Sums of squares for the gap of a qutrit chain with a matrix-product ground state

On an infinite chain with the states |0⟩, |1⟩, |2⟩, Ω has amplitudes ⋯A(s₁)A(s₂)⋯, where
A(0) = [[0,0,0], [1,0,0], [0,2,0]]
A(1) = [[0,3,0], [0,0,−2], [0,0,0]]
A(2) = [[1,0,0], [0,−1,0], [0,0,−1]]
In H = Σhᵢ, each h projects 3 adjacent sites on the kernel of their density matrix in Ω. Bound the bulk gap Δ.

All bounds are rounded outwards (lower ones down, upper ones up). The percentage width comes from the printed bounds, as does the percentage after “at least”, which is rounded down.

The entries of A(s₁)A(s₂)A(s₃) give the 3-site states that occur in Ω:
(1,1): 3|102⟩ − 3|120⟩ + 3|210⟩ + |222⟩
(1,2): 9|101⟩ − 12|110⟩ + 3|122⟩ − 3|212⟩ + 3|221⟩
(1,3): 6|112⟩ + 6|121⟩ − 6|211⟩
(2,1): 3|010⟩ + |022⟩ − 4|100⟩ − |202⟩ + |220⟩
(2,2): −3|012⟩ + 3|021⟩ + 4|102⟩ + 4|120⟩ − 3|201⟩ + 4|210⟩ − |222⟩
(2,3): −6|011⟩ + 8|101⟩ − 2|122⟩ − 2|212⟩ − 2|221⟩
(3,1): 2|002⟩ − 2|020⟩ − 2|200⟩
(3,2): 6|001⟩ − 8|010⟩ + 2|022⟩ + 2|202⟩ + 2|220⟩
(3,3): 4|012⟩ + 4|021⟩ + 4|201⟩ − |222⟩
They span 9 of 27 dimensions. Products of length 2 span all 3×3 matrices and 3 sites have exactly 9 zero-energy states. So on any longer stretch those differ only by their end indices, and Ω is the infinite chain's only one. The range of h, split into the parts P that it does not mix, is the orthogonal complement, spanned by these vectors:
P₁: |000⟩
P₂: |111⟩
P₃: |022⟩ − |220⟩; |001⟩ + |010⟩ + |022⟩ + |100⟩; |001⟩ + |010⟩ − |022⟩ + 2|202⟩; 2|001⟩ − 2|022⟩ − 3|202⟩ − |220⟩
P₄: |002⟩ + |020⟩; |002⟩ + |200⟩
P₅: |122⟩ − |221⟩; |011⟩ + |101⟩ + |110⟩ + |122⟩; |011⟩ + |101⟩ − |122⟩ + 2|212⟩; 2|011⟩ − 2|122⟩ − 3|212⟩ − |221⟩
P₆: |012⟩ − |201⟩; |102⟩ − |210⟩; 2|012⟩ − 4|021⟩ + 2|102⟩ + 3|120⟩ + 2|201⟩ + |210⟩; |012⟩ + 3|021⟩ − |102⟩ + 7|120⟩ + 2|201⟩ + 24|222⟩
P₇: |112⟩ − |121⟩; |112⟩ + |211⟩

The transfer map E(X) = ΣA(s)XA(s)ᵀ is [[1,9,0], [1,1,4], [0,4,1]] on X₁₁,X₂₂,X₃₃, [[−1,−6], [2,1]] on X₁₂,X₂₃ (likewise transposed) and −1 on X₁₃ (likewise transposed). From (x + 4)(x + 1)²(x − 1)(x − 6)(x² + 11)² = 0 its top eigenvalue is λ = 6, with left eigenvector L = diag(1, 5, 4) and right R = diag(9, 5, 4). The next in modulus is −4, so the correlation length is 2.47.

One site has density matrix [[5,0,0], [0,5,0], [0,0,2]]/12. A single mode Σₓe^(ikx)(Oₓ − ⟨O⟩)Ω is orthogonal to Ω, so Δ is at most its energy f/S, where f and S are the Fourier sums over all x of ⟨O₀†HOₓ⟩ and of the connected Cₓ = ⟨O₀†Oₓ⟩. Cₓ and S come from unrounded values. Leaving out each O that repeats a bound:
O | ⟨O⟩ | C₀, C₁, C₂ | f | k | S | Δ ≤
|0⟩⟨0| | 5/12 | 35/144, −337/3600, −23/5400 | 0.432 − 0.319 cos k − 0.0506 cos 2k | π | 0.462 | 1.52
|0⟩⟨1| | 0 | 5/12, −1/6, 1/36 | 0.698 − 0.442 cos k + 0.0253 cos 2k | π | 49/60 | 1.43
|0⟩⟨2| | 0 | 1/6, 7/360, −0.0295 | 0.2533 + 0.04591 cos k + 0.004496 cos 2k | π/2 | 472/1875 | 0.989
|2⟩⟨0| | 0 | 5/12, 7/360, −0.0295 | 0.855 + 0.0698 cos k + 0.0745 cos 2k | π/2 | 0.502 | 1.56
|2⟩⟨2| | 1/6 | 5/36, 0, 0 | 0.291 + 0.00754 cos k − 0.0524 cos 2k | π | 5/36 | 1.67
Optimizing a plane wave of one tensor B that replaces the A's on 1, 2, 3, 4 sites (18, 54, 162, 486 parameters, 1 s) gives Δ ≤ 0.284, 0.282, 0.282, 0.282 at k = π.

A short certificate, checked exactly, is M = 0.5{h₁,h₂} + 0.5{h₂,h₃} + {h₁,h₃} + ΣᵢΣ_P aᵢ(P) Pᵢ ≥ 0, where h = ΣP:
P | a₁, a₂, a₃ | 1 − Σa
P₁ | 0.4, 0, 0.51 | 0.09
P₂ | 0.45, 0, 0.46 | 0.09
P₃ | 0.4, 0.05, 0.46 | 0.09
P₄ | 0.35, 0.25, 0.31 | 0.09
P₅ | 0.5, 0.03, 0.38 | 0.09
P₆ | 0.45, 0.04, 0.42 | 0.09
P₇ | 0.4, 0.25, 0.26 | 0.09
The anticommutators have total weight 1 at each distance up to 2, as in H², and farther terms commute and have products ≥ 0. So the translates of M add up to at most H² − 0.09H, and Δ ≥ 0.09.

Lower bounds. Let εₘ be the least nonzero level of m consecutive terms with open ends. Terms more than 2 apart commute, so their products are ≥ 0, and ‖h‖ ≤ 1. Squaring the block and adding its translates, as Knabe did, then gives Δ ≥ (mεₘ − 2²)/(m − 2), which no length below makes positive. More flexibly, a semidefinite program makes Σᵢⱼhᵢhⱼ/(m − |i − j|) − γΣhᵢ/m + Y⊗1 − 1⊗Y ≥ 0 on the block, where Y acts on the excited states of m − 1 terms, within each class of strings that they connect. Over all translates Y cancels and only distant products are missing, so H² ≥ γH and Δ ≥ γ.
m | largest matrix | εₘ ≥ | unknowns in Y | γ | seconds
3 | 51 | 0.5744 | 458 | 0.223 | 0.3
4 | 141 | 0.5077 | 4210 | 0.249 | 18
5 | 393 | 0.4702 | – | not run | 0.3

What mattered at m = 3. Each version of that inequality is limited by a worst block state (uncertified), whose products at distance 0, 1, … add up to about the best γ, in units of its energy. With Y = 0 it has 48, 4, 48% of its energy on successive terms, whereas Y forces equal shares.
version | % of its energy in the leading parts of h | products by distance | γ
Y = 0 | P₆: 78, P₃: 8, P₅: 8, P₄: 3, the rest: 3 | 1.000, −0.031, −1.171 | none
full | P₃: 30, P₅: 30, P₆: 28, P₄: 5, the rest: 7 | 1.000, 0.087, −0.864 | 0.223
The best trial state puts <1, <1, 18, 7, 18, 50, 7% of its energy in P₁, P₂, P₃, P₄, P₅, P₆, P₇.

So 0.249 ≤ Δ ≤ 0.282, a width of 12% of the upper bound. The level ε₅ exceeds Δ by at least 66%. A ring of 9 sites has gap 0.437 (uncertified), but these bounds are for the infinite chain.